Exactly solvable pieces for the spin-2 Heisenberg model on the maple-leaf lattice with the diameters of its hexagons, J = (−1, −1, 3/4, 1/3)

Spins 2 sit on the infinite maple-leaf lattice with the diameters of its hexagons. Its 2D cell has six sites (A1 to A6), and A4(1,1) is A4 shifted by (1,1) cells. Each cell's 18 bonds form four symmetry classes:
class 1, J₁ = −1: A1–A3, A1–A6, A2–A4, A2–A5, A3–A6, A4–A5 (making triangles)
class 2, J₂ = −1: A1–A2, A3–A4(1,1), A5–A6(0,−1) (making dimers)
class 3, J₃ = 3/4: A1–A4(1,1), A1–A5, A2–A3(−1,−1), A2–A6, A3–A5(0,1), A4–A6(0,−1) (making hexagons)
class 4, J₄ = 1/3: A1–A2(1,0), A3–A4(1,2), A5–A6(1,0) (diameters, making dimers)
H = Σ J Sᵢ·Sⱼ counts each bond once, with ħ = 1. Bound the ground-state energy per site, e.

Decimal bounds are rounded outwards (lower ones down, upper ones up). Gaps and percentages come from the printed numbers.

Let cₖ be the mean of ⟨S·S⟩ over class k. The classes have 1, 1/2, 1 and 1/2 bonds per site, so e = −c₁ − (1/2)c₂ + (3/4)c₃ + (1/6)c₄. An operator inequality on a small piece, averaged over its symmetry copies, constrains c₁, c₂, c₃ and c₄ in any state. Minimizing e under such constraints gives a lower bound. A piece's sites are numbered as listed, and a sum of spins shares its letter with its quantum number.

Single bonds allow −6 ≤ c₁, c₂, c₃, c₄ ≤ 4, so e ≥ −23/2, with the optimum c = (4, 4, −6, −6).

Stars.
(a) On the two-arm star {A1, A5, A4(1,1)}, K = S₂+S₃ and T = S₁+K give S₁·K = (1/2)T(T+1) − (1/2)K(K+1) − 3, with minimum −10 at (K, T) = (4, 2) (next −8 at (3, 1), then −7 at (4, 3)). Its two bonds of class 3 give 2c₃ ≥ −10, which the last optimum's −12 violates.
(b) On the three-arm star {A1, A5, A2(1,0), A4(1,1)}, K = S₂+S₃+S₄ and T = S₁+K give S₁·K = (1/2)T(T+1) − (1/2)K(K+1) − 3, with minimum −14 at (K, T) = (6, 4) (next −12 at (5, 3), then −10 at (4, 2)). Its bonds 1–2, 1–4 (class 3) and 1–3 (class 4) give 2c₃ + c₄ ≥ −14, which the last optimum's −18 violates.
By c₁ ≤ 4, c₂ ≤ 4, (a) and (b), e = (−c₁) + (1/2)(−c₂) + (5/24)(2c₃) + (1/6)(2c₃ + c₄) ≥ −4 − 2 − 25/12 − 7/3 = −125/12, now at c = (4, 4, −5, −4).

Simplices gain nothing, as c = (4, 4, −5, −4) still satisfies both inequalities kept for these pieces: c₁ + c₂ + c₃ ≥ −9, from equal weights on the triangle {A1, A2, A5}; and 3c₁ ≥ −9, from equal weights on the triangle {A1, A3, A6}.

Complete multipartite pieces.
(c) On the square {A1, A3(0,−1), A5, A2(1,0)} (opposite corners first), K = S₁+S₂, L = S₃+S₄ and T = K+L give K·L = (1/2)T(T+1) − (1/2)L(L+1) − (1/2)K(K+1), with minimum −20 at (K, L, T) = (4, 4, 0) (next −19 at (4, 4, 1)). Its bonds 1–3, 2–3, 2–4 (class 3) and 1–4 (class 4) give 3c₃ + c₄ ≥ −20, which the last optimum's −19 satisfies.
They gain nothing, as c = (4, 4, −5, −4) still satisfies all 5 inequalities kept for these pieces. The others aren't listed here.

Pieces with weighted inner bonds.
(d) On the triangle {A1, A2, A6}, K = S₂+S₃ and T = S₁+K give −S₁·K + S₂·S₃ = −(1/2)T(T+1) + K(K+1) − 3, with minimum −7 at (K, T) = (1, 3) and (2, 4) (next −6 at (0, 2) and (3, 5), then −4 at (1, 2) and (4, 6)). Its bonds 1–3 (class 1), 1–2 (class 2) and 2–3 (class 3), counted with their weights, give −c₁ − c₂ + c₃ ≥ −7, which the last optimum's −13 violates.
By c₁ ≤ 4, c₄ ≥ −6, (b) and (d), e = (1/2)(−c₁) + (1/24)c₄ + (1/8)(2c₃ + c₄) + (1/2)(−c₁ − c₂ + c₃) ≥ −2 − 1/4 − 7/4 − 7/2 = −15/2, now at c = (4, −1, −4, −6).

Trial states give upper bounds.
Put A2, A4 and A5 down and A1, A3 and A6 up in every cell. Then 0 of 6, 3 of 3, 6 of 6 and 3 of 3 bonds are antiparallel, so c = (4, −4, −4, −4) and e ≤ −17/3 < −5.6666.
On each antiparallel bond of class 3, with i up and j down, now apply exp(−2iθ SˣᵢSʸⱼ), and write s = sin θ, u = cos θ. These gates commute, and a partner of spin S shortens a site's mean spin by u^(2S). Summing 2S over a site's partners gives m = 8. With g = uᵐ⁻¹, a gated bond's ⟨S·S⟩ is multiplied by gᵢgⱼ + s(gᵢ + gⱼ), and any other's by u^(2S) for each partner that its ends don't share:
  c₁ = 4u¹⁶
  c₂ = −4u¹⁶
  c₃ = −4u¹⁴ − 8su⁷
  c₄ = −4u¹⁶
At s = 0.07, c ≈ (3.84586, −3.84586, −4.41526, −3.84586) and e ≤ −5.8753.

Each row keeps the pieces above it, except in the last column. Gaps run from the exact fractions above to the −5.8753 of the gated state, relative to its magnitude.
pieces added | inequalities kept for these pieces (the strongest for each left side) | e ≥ | gap | e ≥ from these and single bonds
single bonds | 8 | −11.5000 | 96% | −11.5000
stars | 28 | −10.4167 | 77% | −10.4167
simplices | 2 | −10.4167 | 77% | −11.5000
complete multipartite pieces | 5 | −10.4167 | 77% | −10.8334
pieces with weighted inner bonds | 439 | −7.5000 | 28% | −7.7500
The last column also rests on:
  −c₁ − c₂ + 2c₃ ≥ −12, from weights 2 (2–3) and −1 (1–2, 1–3) on the triangle {A1, A2, A6}
  for complete multipartite pieces, e = (−c₁) + (1/2)(−c₂) + (1/4)c₃ + (1/6)(3c₃ + c₄) ≥ −4 − 2 − 3/2 − 10/3 = −65/6
  for pieces with weighted inner bonds, e = (1/2)(−c₁) + (1/6)c₄ + (1/4)(−c₁ − c₂ + c₃) + (1/4)(−c₁ − c₂ + 2c₃) ≥ −2 − 1 − 7/4 − 3 = −31/4
Of the inequalities kept in all rows together, 467 aren't printed above, as no bound in the table needs them.

So −7.5000 ≤ e ≤ −5.8753. The gated state leaves slack 0.1541 in c₁ ≤ 4, 2.1541 in c₄ ≥ −6, 1.3236 in (b) and 2.5847 in (d). Multiplied by 1/2, 1/24, 1/8 and 1/2, that is 5%, 6%, 10% and 80% of the gap of 1.6247 (101% in all, owing to rounding). With e ≤ −5.8753, single bonds and the lettered inequalities force c₁ ≥ 0.750; c₂ ≥ −5.083; −5.000 ≤ c₃ ≤ 1.500.

Varying J₄ alone needs no new inequality. The bound is then a broken line:
J₄ | optimal c | e ≥
0 to 1/4 | (4, −2, −5, −4) | −27/4 − 2J₄
1/4 to 2 | (4, −1, −4, −6) | −13/2 − 3J₄